Cutting a C₁₂H₁₂ non-Kekulé diradical with one pentagon into fragments: lower bounds in the Hubbard model

The molecule is C₁₂H₁₂, with the SMILES [CH2]C(=C)C1=C(C([CH2])=C)C(=C)C=C1. Its 12 carbons, numbered in that order, have one π orbital each, and the 12 bonds are 1–2–3, 4–5–6–7, 9–10, 11–12, 2–4, 4–12, 5–9, 6–8 and 9–11. The Hamiltonian is H = −t Σ hᵢⱼ + U Σ nᵢ↑nᵢ↓, where hᵢⱼ = Σσ (c†ᵢσ cⱼσ + h.c.) hops along a bond. Here t = 1 and U = 4, so energies are in units of t.

We bound E₀, the lowest energy of this finite lattice model with 12 π electrons, using interacting pieces of at most six atoms.

Bounds are rounded outwards (lower ones down, upper ones up), unless marked “about”. Gaps and percentages come from the printed numbers.

From above, the best determinant found, which breaks spin symmetry with |n↑ − n↓| up to 0.89, gives −5.195 and a Lanczos vector of spin 0 over 853,776 determinants gives E₀ ≤ −6.407, with a hopping energy of −10.8. For a lower bound, put xᵢ = nᵢ − 1 and qᵢ = xᵢ²/2. Since Σxᵢ = 0, the on-site terms equal 4Σqᵢ, and any multiple μΣxᵢ can be subtracted. If H is cut into pieces, E₀ is at least the sum of their lowest eigenvalues, each taken over all electron numbers N and spins S (Anderson's bound).

Start with the stars (an atom and its neighbours). A piece that lies inside a larger one is dropped. Each term is shared equally among those of the seven pieces that contain it. Here μ = 0. Like pieces share a row.

piece | how many | N, S | energy ≥
−(h₁₂ + h₂₃) − (1/2)h₂₄ + 4(q₁ + q₃) + 2q₂ + q₄ | 2 | 4, 1 | −1.6295
−(1/2)(h₂₄ + h₄₅ + h₄,₁₂) + 2q₂ + q₄ + q₅ + (4/3)q₁₂ | 2 | 4, 1 | −1.0720
−(1/2)(h₄,₁₂ + h₁₁,₁₂) + q₄ + (4/3)(q₁₁ + q₁₂) | 1 | 3, 1/2 | −0.8247
−(1/2)(h₅₉ + h₉,₁₁) − h₉,₁₀ + q₅ + (4/3)(q₉ + q₁₁) + 4q₁₀ | 1 | 4, 1 | −1.4254
−(1/2)(h₉,₁₁ + h₁₁,₁₂) + (4/3)(q₉ + q₁₁ + q₁₂) | 1 | 3, 1/2 | −0.7932

So E₀ ≥ −2×1.6295 − 2×1.0720 − 0.8247 − 1.4254 − 0.7932 = −8.4463. The pieces' ground states disagree: ⟨h₉,₁₁⟩ is 0.76 in {5, 9, 10, 11} but 1.22 in {9, 11, 12} (the symmetry-averaged trial state has 0.61), and ⟨q₄⟩ is 0.040 in {1, 2, 3, 4} but 0.173 in {2, 4, 5, 12} (the trial state has 0.119). Moving a little of a term to the piece where it contributes the higher energy raises the sum.

The next table tunes the shares, then adds a free-electron piece that spans the whole graph (its minimum is −Σ|one-electron levels|), and then lets overlapping pieces trade terms Sᵢ·Sⱼ, xᵢxⱼ and longer hops that cancel in the sum. Each entry has its own tuned μ. A linking piece is a bond that those rings miss, with its neighbours if that makes at most six.

pieces | how many | atoms in each | equal | tuned | free piece | trades | gap/hopping energy | seconds
bonds | 12 | 2 | −15.021 | −14.833 | −11.177 | −11.177 | 44% | 2.0
stars | 7 | 3–4 | −8.447 | −7.349 | −7.349 | −7.312 | 8.4% | 3.2
connected triples | 17 | 3 | −10.002 | −9.207 | −9.001 | −8.863 | 23% | 5.4
pentagons with linking pieces | 4 | 4–6 | −7.682 | −6.874 | −6.874 | −6.766 | 3.3% | 13
connected sets of four | 26 | 4 | −10.161 | −7.292 | −7.292 | −7.058 | 6.0% | 26
bonds with all their neighbours | 7 | 4–6 | −8.565 | −7.041 | −7.041 | −6.759 | 3.3% | 39

For the bonds with all their neighbours, the three steps remove 71%, 0% and 13% of the equal shares' gap. Without the free piece, the tuned bonds do worse than simply dropping U, which gives about −13.90.

Here is a whole certificate on the pentagons with linking pieces, with the shares from the column “tuned” rounded. Here μ = −0.1. A piece's slack is its mean in the trial state less its bound.

piece | copies | N, S | energy ≥ | slack
−(h₁₂ + h₂₃ + h₂₄) − 0.3(h₄₅ + h₄,₁₂) + 4(q₁ + q₂ + q₃) + 2.7q₄ + 0.1(x₁ + x₂ + x₃) | 1 | tie, 5 to 7 electrons | −2.041 | 0.128
−0.3h₄₅ − (h₅₆ + h₆₇ + h₆₈) − 0.2h₅₉ + 2.9q₅ + 4(q₆ + q₇ + q₈) + 0.1(x₆ + x₇ + x₈) | 1 | tie, 5 to 7 electrons | −1.933 | 0.110
−0.4h₄₅ − 0.7h₄,₁₂ − 0.3h₅₉ − 0.5h₉,₁₁ − h₁₁,₁₂ + 1.3q₄ + 1.1q₅ + 0.3q₉ + 4(q₁₁ + q₁₂) + 0.1(x₄ + x₅ + x₉ + x₁₁ + x₁₂) | 1 | 5, 1/2 | −1.709 | 0.179
−0.5(h₅₉ + h₉,₁₁) − h₉,₁₀ + 3.7q₉ + 4q₁₀ + 0.1x₁₀ | 1 | tie, 3 to 5 electrons | −1.227 | 0.086

So E₀ ≥ −2.041 − 1.933 − 1.709 − 1.227 = −6.910. The slacks add up to 0.503, which is this certificate's gap, and 36% of that lies in the piece on {4, 5, 9, 11, 12}. The best entry in the table of all the cuts gives −6.759 ≤ E₀ ≤ −6.407.